Is the CCSD density matrix that of any state? BrNCO with N–Br at 2.6 Å, (6e, 6o)

The model geometry is planar Cs, with these bond lengths in Å: C–O 1.16; C–N 1.22; N–Br 1.81. Angles: O–C–N 180°, Br–N–C 131°. From there N–Br is set to 2.6 Å, the pieces moving rigidly. H is the Coulomb Hamiltonian of 6 electrons in the 6 natural orbitals of a ¹A′ CASSCF/cc-pVDZ solution, with 25 inner orbitals (19 a′, 6 a″) kept full. This finite model is defined by its integrals in double precision, and its lower bounds say nothing about the continuum.

Orbitals (Cs labels; main atomic weights):
1 (a″): mixed π; O 2p 82%, N 2p 11%
2 (a′): in-plane π(C–O); O 2p 59%, C 2p 35%
3 (a′): σ(N–Br); Br 4p 48%, N 2p 39%
4 (a′): σ*(N–Br); Br 4p 50%, N 2p 34%
5 (a′): in-plane π*(C–O, C–N); C 2p 52%, O 2p 19%, non-valence 11%
6 (a″): π*(C–O, C–N); C 2p 47%, N 2p 19%, non-valence 21%

The determinant Φ with occupations |222000⟩ lies at −2739.4196 hartree. E is H's lowest singlet eigenvalue, in millihartree (mEh) from there, and −E will be called the correlation energy. Which positivity conditions do the CCSD moments break, and does that take the CCSD energy below E?

Energy bounds are rounded outwards (lower ones down, upper ones up), and the Hartree–Fock, MP2, CCSD and CCSD(T) energies towards E. The bounds' gaps, and the percentages that follow, come from the printed numbers.

⟨H⟩ is linear in the one- and two-electron density matrices (the moments), so its minimum under conditions that every state obeys is a lower bound, here certified in interval arithmetic. The minimizing moments are called the optimum. With annihilators a, occupations n = a†a and their total N, ⟨B†B⟩ ≥ 0 for any linear combination B of monomials aa (D), a†a† (Q) or a†a (G). For aaa (T1) or a†aa (T2), the three-electron terms cancel in ⟨B†B + BB†⟩ ≥ 0. The moments are spin-invariant, and obey the sum rules ⟨X(N − 6)⟩ = ⟨XS_z⟩ = 0 for X = 1 or a†a.

Full CI (95 ¹A′ functions) gives a state Ψ with the leading weights |222000⟩ 0.734, |220200⟩ 0.219, |211110⟩ 0.0082, |112011⟩ 0.0068, |202020⟩ 0.0061, |022002⟩ 0.0056. Ψ proves E ≤ −158.032 and is numerically exact, so a lower bound's gap to that is its own slack. MP2, CCSD (iterated from the CISD amplitudes) and CCSD(T) are floating-point values for the same H, on the restricted Hartree–Fock solution that Φ relaxes to. Its HOMO–LUMO gap is 0.29 hartree. In mEh from Φ, it lies at −0.837, MP2 at −105.203, CCSD at −153.545 and CCSD(T) at −158.203.

The CCSD moments are symmetrized matrix elements between its left (Λ) and right states. They obey the sum rules and give its energy, but since the two states differ, squares need not be positive. Like the optima, they are uncertified. In this selection, n with no arrow counts both spins, and S is an orbital's spin.
rounded mean of | Ψ | CCSD | DQG+T1+T2 | DQG
n₁ | 1.966 | 1.970 | 1.965 | 1.959
n₂ | 1.951 | 1.954 | 1.951 | 1.945
n₃ | 1.535 | 1.561 | 1.534 | 1.533
n₄ | 0.471 | 0.443 | 0.472 | 0.477
n₅ | 0.043 | 0.042 | 0.044 | 0.049
n₆ | 0.033 | 0.030 | 0.035 | 0.038
a†₄↑a†₄↓a₃↓a₃↑ | −0.411 | −0.404 | −0.411 | −0.411
a†₅↑a†₅↓a₂↓a₂↑ | −0.090 | −0.091 | −0.090 | −0.114
a†₆↑a†₆↓a₁↓a₁↑ | −0.086 | −0.086 | −0.088 | −0.090
S₁·S₆ | −0.012 | −0.010 | −0.012 | −0.014
S₂·S₄ | −0.007 | −0.008 | −0.007 | −0.006

An eigenvalue is the least value of a condition's mean square over B with coefficients of norm 1. For the CCSD moments:
condition | eigenvalue | its operator B
D | −0.00073 | 0.61 a₅↓a₅↑ − 0.51 a₅↓a₄↑ + 0.51 a₅↑a₄↓ + 0.24 a₄↓a₄↑ + 0.16 a₃↓a₃↑ + …
Q | −0.00051 | 0.62 a†₂↑a†₃↓ − 0.62 a†₂↓a†₃↑ + 0.33 a†₃↑a†₃↓ + 0.24 a†₂↑a†₂↓ + 0.20 a†₄↑a†₄↓ + …
G | −0.0012 | 0.40 a†₂↑a₅↑ + 0.40 a†₂↓a₅↓ − 0.39 a†₂↑a₄↑ − 0.39 a†₂↓a₄↓ + 0.31 a†₁↑a₆↑ + …
T1 | −0.00021 | 0.59 a₅↑a₃↓a₃↑ − 0.53 a₄↑a₃↓a₃↑ + 0.32 a₄↑a₃↑a₂↓ + 0.27 a₅↑a₄↓a₄↑ + 0.24 a₅↓a₃↑a₂↑ + …
T2 | −0.0031 | 0.48 a†₃↓a₄↓a₄↑ − 0.45 n₄↓a₃↑ − 0.42 n₄↑a₃↑ + 0.27 n₃↓a₃↑ − 0.23 n₅↑a₃↑ + …

CCSD violates D, for example on orbitals 2 [in-plane π(C–O)], 3 [σ(N–Br)], 4 [σ*(N–Br)] and 5 [in-plane π*(C–O, C–N)]. Take B₁ = a₃↑a₂↑ and B₂ = a₅↑a₄↑.
rounded mean of | Ψ | CCSD
B₁†B₁ = n₂↑n₃↑ | 0.74749 | 0.75832
B₂†B₂ = n₄↑n₅↑ | 0.00444 | 0.00080
B₁†B₂ = a†₂↑a†₃↑a₅↑a₄↑ | 0.02405 | 0.02557
In the last column the cross term's size exceeds the Cauchy–Schwarz limit √(0.75832×0.00080) = 0.02463. For B = B₁ − 26B₂, ⟨B†B⟩ = 0.75832 + 676×0.00080 − 52×0.02557 = −0.03052, against 2.49833 in Ψ.

CCSD violates Q, for example on orbitals 2 [in-plane π(C–O)], 3 [σ(N–Br)], 4 [σ*(N–Br)] and 5 [in-plane π*(C–O, C–N)]. Take B₁ = a†₄↑a†₅↑ and B₂ = a†₂↑a†₃↑.
rounded mean of | Ψ | CCSD
B₁†B₁ = (1−n₄↑)(1−n₅↑) = 1 − n₄↑ − n₅↑ + n₄↑n₅↑ | 0.74740 | 0.75821
B₂†B₂ = (1−n₂↑)(1−n₃↑) = 1 − n₂↑ − n₃↑ + n₂↑n₃↑ | 0.00442 | 0.00080
B₁†B₂ = a₅↑a₄↑a†₂↑a†₃↑ = a†₂↑a†₃↑a₅↑a₄↑ | 0.02405 | 0.02557
In the last column the cross term's size exceeds the Cauchy–Schwarz limit √(0.75821×0.00080) = 0.02463. For B = B₁ − 26B₂, ⟨B†B⟩ = 0.75821 + 676×0.00080 − 52×0.02557 = −0.03063, against 2.48472 in Ψ.

CCSD violates G, for example on orbitals 1 [mixed π], 2 [in-plane π(C–O)], 4 [σ*(N–Br)] and 6 [π*(C–O, C–N)]. Take B₁ = a†₆↑a₁↓, B₂ = a†₁↑a₆↓ and B₃ = a†₂↑a₄↓.
rounded mean of | Ψ | CCSD
B₁†B₁ = n₁↓(1−n₆↑) = n₁↓ − n₁↓n₆↑ | 0.97466 | 0.97809
B₂†B₂ = (1−n₁↑)n₆↓ = n₆↓ − n₁↑n₆↓ | 0.00817 | 0.00773
B₃†B₃ = (1−n₂↑)n₄↓ = n₄↓ − n₂↑n₄↓ | 0.00731 | 0.00295
B₁†B₂ = a†₁↓a₆↑a†₁↑a₆↓ = −a†₁↑a†₁↓a₆↓a₆↑ | 0.08620 | 0.08610
B₁†B₃ = a†₁↓a₆↑a†₂↑a₄↓ = −a†₁↓a†₂↑a₆↑a₄↓ | 0.00581 | 0.00599
B₂†B₃ = a†₆↓a₁↑a†₂↑a₄↓ = −a†₂↑a†₆↓a₄↓a₁↑ | 0.00115 | 0.00130
For B = B₁ − 11B₂ + 3B₃, the last column gives ⟨B†B⟩ = 0.97809 + 121×0.00773 + 9×0.00295 − 22×0.08610 + 6×0.00599 − 66×0.00130 = −0.00409, against 0.09158 in Ψ.

CCSD violates T1, for example on orbitals 2 [in-plane π(C–O)], 3 [σ(N–Br)], 4 [σ*(N–Br)] and 5 [in-plane π*(C–O, C–N)]. Take B₁ = a₅↑a₄↓a₄↑, B₂ = a₅↑a₃↓a₃↑, B₃ = a₄↑a₃↓a₃↑ and B₄ = a₄↑a₃↓a₂↑ (braces are anticommutators).
rounded mean of | Ψ | CCSD
{B₁†, B₁} = n₄↑n₄↓n₅↑ + (1−n₄↑)(1−n₄↓)(1−n₅↑) = 1 − n₄↑ − n₄↓ − n₅↑ + n₄↑n₄↓ + n₄↑n₅↑ + n₄↓n₅↑ | 0.748318 | 0.755617
{B₂†, B₂} = n₃↑n₃↓n₅↑ + (1−n₃↑)(1−n₃↓)(1−n₅↑) | 0.233241 | 0.226136
{B₃†, B₃} = n₃↑n₃↓n₄↑ + (1−n₃↑)(1−n₃↓)(1−n₄↑) | 0.004604 | 0.003968
{B₄†, B₄} = n₂↑n₃↓n₄↑ + (1−n₂↑)(1−n₃↓)(1−n₄↑) | 0.002417 | 0.002462
{B₁†, B₂} = [n₅↑ + (1−n₅↑)]a†₄↑a†₄↓a₃↓a₃↑ = a†₄↑a†₄↓a₃↓a₃↑ | −0.411489 | −0.403580
{B₁†, B₃} = [n₄↑ + (1−n₄↑)]a†₄↓a†₅↑a₃↓a₃↑ = a†₄↓a†₅↑a₃↓a₃↑ | −0.015871 | −0.017601
{B₁†, B₄} = [n₄↑ + (1−n₄↑)]a†₄↓a†₅↑a₃↓a₂↑ = a†₄↓a†₅↑a₃↓a₂↑ | −0.024095 | −0.028005
{B₂†, B₃} = [n₃↑n₃↓ − (1−n₃↑)(1−n₃↓)]a†₅↑a₄↑ = −(1 − n₃↑ − n₃↓)a†₅↑a₄↑ | 0.013523 | 0.015537
{B₂†, B₄} = [n₃↓ + (1−n₃↓)]a†₃↑a†₅↑a₄↑a₂↑ = a†₃↑a†₅↑a₄↑a₂↑ | 0.014271 | 0.016714
{B₃†, B₄} = [n₃↓n₄↑ − (1−n₃↓)(1−n₄↑)]a†₃↑a₂↑ = −(1 − n₃↓ − n₄↑)a†₃↑a₂↑ | 0.001252 | 0.001315
For B = 8B₁ + 17B₂ − 27B₃ − 8B₄, the last column gives ⟨B†B + BB†⟩ = 64×0.755617 + 289×0.226136 + 729×0.003968 + 64×0.002462 − 272×0.403580 + 432×0.017601 + 128×0.028005 − 918×0.015537 − 272×0.016714 + 432×0.001315 = −0.063550, against 1.070467 in Ψ.

CCSD violates T2, for example on orbitals 2 [in-plane π(C–O)], 3 [σ(N–Br)], 4 [σ*(N–Br)] and 5 [in-plane π*(C–O, C–N)]. Take B₁ = a†₂↓a₅↑a₄↑, B₂ = a†₅↓a₄↑a₂↑, B₃ = a†₅↓a₅↑a₃↑ and B₄ = a†₅↓a₄↑a₃↑.
rounded mean of | Ψ | CCSD
{B₁†, B₁} = (1−n₂↓)n₄↑n₅↑ + n₂↓(1−n₄↑)(1−n₅↑) = n₂↓ − n₂↓n₄↑ − n₂↓n₅↑ + n₄↑n₅↑ | 0.743925 | 0.751363
{B₂†, B₂} = n₂↑n₄↑(1−n₅↓) + (1−n₂↑)(1−n₄↑)n₅↓ | 0.227757 | 0.220633
{B₃†, B₃} = n₃↑n₅↑(1−n₅↓) + (1−n₃↑)(1−n₅↑)n₅↓ | 0.007975 | 0.008022
{B₄†, B₄} = n₃↑n₄↑(1−n₅↓) + (1−n₃↑)(1−n₄↑)n₅↓ | 0.003553 | 0.002779
{B₁†, B₂} = [n₄↑ + (1−n₄↑)]a†₅↑a†₅↓a₂↓a₂↑ = a†₅↑a†₅↓a₂↓a₂↑ | −0.089876 | −0.091277
{B₁†, B₃} = [n₅↑ + (1−n₅↑)]a†₄↑a†₅↓a₃↑a₂↓ = a†₄↑a†₅↓a₃↑a₂↓ | −0.024095 | −0.028005
{B₁†, B₄} = −[n₄↑ + (1−n₄↑)]a†₅↑a†₅↓a₃↑a₂↓ = −a†₅↑a†₅↓a₃↑a₂↓ | 0.012151 | 0.011224
{B₂†, B₃} = [(1−n₅↓) + n₅↓]a†₂↑a†₄↑a₅↑a₃↑ = a†₂↑a†₄↑a₅↑a₃↑ | 0.014271 | 0.016714
{B₂†, B₄} = [n₄↑(1−n₅↓) − (1−n₄↑)n₅↓]a†₂↑a₃↑ = (n₄↑ − n₅↓)a†₂↑a₃↑ | −0.006124 | −0.008480
{B₃†, B₄} = [n₃↑(1−n₅↓) − (1−n₃↑)n₅↓]a†₅↑a₄↑ = (n₃↑ − n₅↓)a†₅↑a₄↑ | 0.003114 | 0.002956
For B = 2B₁ − 5B₂ + 40B₃ − 65B₄, the last column gives ⟨B†B + BB†⟩ = 4×0.751363 + 25×0.220633 + 1600×0.008022 + 4225×0.002779 + 20×0.091277 − 160×0.028005 − 260×0.011224 − 400×0.016714 − 650×0.008480 − 5200×0.002956 = −0.044548, against 5.342310 in Ψ.

The lower bounds L are:
conditions | L | gap over −E | seconds
DQ | −506.547 | 221% | 0.09
DQG | −165.339 | 4.6% | 0.2
DQG+T1 | −160.256 | 1.4% | 0.3
DQG+T1+T2 | −158.540 | 0.32% | 1.1
Each comes with an identity ⟨H⟩ − L = a sum of squares, which holds for any moments that obey the sum rules. Split by condition, the certificates found give, in mEh:
certificate | moments | D | Q | G | T1 | T2 | rounding | ⟨H⟩ − L
DQ | Ψ | 190.788 | 157.725 | – | – | – | 0.002 | 348.515
DQ | CCSD | 188.702 | 164.300 | – | – | – | 0.000 | 353.002
DQG | Ψ | 1.503 | 0.430 | 5.373 | – | – | 0.001 | 7.307
DQG | CCSD | 1.722 | 0.461 | 9.611 | – | – | 0.000 | 11.794
DQG+T1 | Ψ | 0.166 | 0.098 | 1.516 | 0.443 | – | 0.001 | 2.224
DQG+T1 | CCSD | 0.091 | 0.247 | 5.019 | 1.354 | – | 0.000 | 6.711
DQG+T1+T2 | Ψ | 0.013 | 0.000 | 0.287 | 0.006 | 0.201 | 0.001 | 0.508
DQG+T1+T2 | CCSD | 0.216 | 0.000 | 1.339 | 0.116 | 3.324 | 0.000 | 4.995

CCSD is at least 4.487 mEh above E (about 2.8% of −E), although no state has its moments. CCSD(T) lies within the last pair of printed bounds, which do not say on which side of E it is. MP2 is at least 52.829 mEh above E (about 33% of −E).